Driven two-photon Jaynes–Cummings model with a Stark term and a Kerr term: bounds on ⟨a†²a²⟩

A doublet (σz = ±1, σ₊ = σ₋† = |↑⟩⟨↓|) couples to an untruncated oscillator a. In units of a's quantum,
H = a†a + 2.5σz + 0.25σz a†a + 0.5a†²a² + 0.6(a²σ₊ + a†²σ₋) + (σ₊ + σ₋).
Enclose ⟨a†²a²⟩ in the lowest of the states that H connects to |0,↓⟩ (no quanta).

Bounds are rounded outwards (lower ones down, upper ones up), and pivots are rounded down. Widths come from the printed numbers.

a²σ₊ annihilates |0,↓⟩, and σ₊ and a†²σ₋ alternately generate |0,↓⟩, |0,↑⟩, |2,↓⟩, |2,↑⟩, |4,↓⟩, …. In this chain d(n) = ⟨n|H|n⟩ and β(n) = ⟨n−1|H|n⟩², counting sites from 0.
|2j,↓⟩: d(2j) = 2j − 2.5 − 0.25(2j) + 0.5(2j)(2j−1) = 2j² + 0.5j − 2.5, β(2j) = 0.36(2j)(2j−1).
|2j,↑⟩: d(2j+1) = 2j + 2.5 + 0.25(2j) + 0.5(2j)(2j−1) = 2j² + 1.5j + 2.5, β(2j+1) = 1.
Thus d = −2.5, 2.5, 0, 6, 6.5, 13.5, 17, 25, … and β = 0, 1, 0.72, 1, 4.32, 1, 10.8, 1, ….

The lowest state is a trial state for H + εa†²a², whose lowest level therefore obeys E(ε) ≤ E(0) + ε⟨a†²a²⟩. So E(0) is needed from above, and E(±ε) from below. The state ψ = (100, −20, 7, −1) has Σψ² = 10450 and Σdψ² = −25000 + 1000 + 6 = −23994, and the links subtract 2(2000√1 + 140√0.72 + 7√1) ≥ 4251.5, so ⟨H⟩ ≤ (−23994 − 4251.5)/10450 ≤ −2.7029. Its own value of a†²a², (98 + 2)/10450 ≈ 0.00957, is no bound.

For ε = 0.05, d(2j) = 2.2j² + 0.4j − 2.5 and d(2j+1) = 2.2j² + 1.4j + 2.5. For any weight q > 0, a link can lower the energy by at most qψ(n)² + (β/q)ψ(n−1)², by a completed square. So H ≥ diag R, with R(n) = d(n) − q(n) − β(n+1)/q(n+1) and q(0) = 0. The weights q(2j) = 1.25(2j) and q(2j+1) = 6.25 give
R(2j) = 2.2j² + 0.4j − 2.5 − 1.25(2j) − 0.16 = 2.2j² − 2.1j − 2.66,
R(2j+1) = 2.2j² + 1.4j + 2.5 − 6.25 − 0.288(2j+1) = 2.2j² + 0.824j − 4.038.
Beyond site 3, R(n) ≥ R(4) = 1.94 ≥ x = −2.7028, so there the pivots of H − x, eliminated inwards by p(n) = d(n) − x − β(n+1)/p(n+1), are at least q(n). From q(4) = 5, rounding down:
p(3): 8.8028 − 4.32/5 → 7.9388
p(2): 2.8028 − 1/7.9388 → 2.6768
p(1): 5.2028 − 0.72/2.6768 → 4.9338
p(0): 0.2028 − 1/4.9338 → 0.0001
All are positive, so E(0.05) ≥ −2.7028.

For ε = −0.05, d(2j) = 1.8j² + 0.6j − 2.5 and d(2j+1) = 1.8j² + 1.6j + 2.5. The same q gives R(2j) = 1.8j² − 1.9j − 2.66 and R(2j+1) = 1.8j² + 1.024j − 4.038. Beyond site 3, R(n) ≥ R(4) = 0.74 ≥ x = −2.7037, and from q(4) = 5:
p(3): 8.6037 − 4.32/5 → 7.7397
p(2): 2.6037 − 1/7.7397 → 2.4744
p(1): 5.2037 − 0.72/2.4744 → 4.9127
p(0): 0.2037 − 1/4.9127 → 0.0001
So E(−0.05) ≥ −2.7037.

Hence ⟨a†²a²⟩ ≥ (−2.7028 + 2.7029)/0.05 = 0.002 and ⟨a†²a²⟩ ≤ (−2.7029 + 2.7037)/0.05 = 0.016. With more digits in the energies, and ⟨a†²a²⟩ ≈ 0.00869 as the scale:
last site kept | ε | lower | upper | width/⟨a†²a²⟩
1 | ±0.1 | −0.11 | 1.68 | 206
1 | ±0.01 | −1.09 | 1.09 | 251
1 | ±0.001 | −10.9 | 10.9 | 2509
3 | ±0.1 | 0.0074 | 0.0101 | 0.31
3 | ±0.01 | 0.003 | 0.015 | 1.4
3 | ±0.001 | −0.05 | 0.07 | 14
6 | ±0.1 | 0.0080 | 0.0095 | 0.17
6 | ±0.01 | 0.00861 | 0.00876 | 0.017
6 | ±0.001 | 0.008678 | 0.008694 | 0.0018

The curvature −E″(0) ≈ 0.015 adds about 0.015|ε| to the width at small ε, while errors in the energies are divided by |ε|. From the row with last site 6 and ε = ±0.001, 0.008678 ≤ ⟨a†²a²⟩ ≤ 0.008694.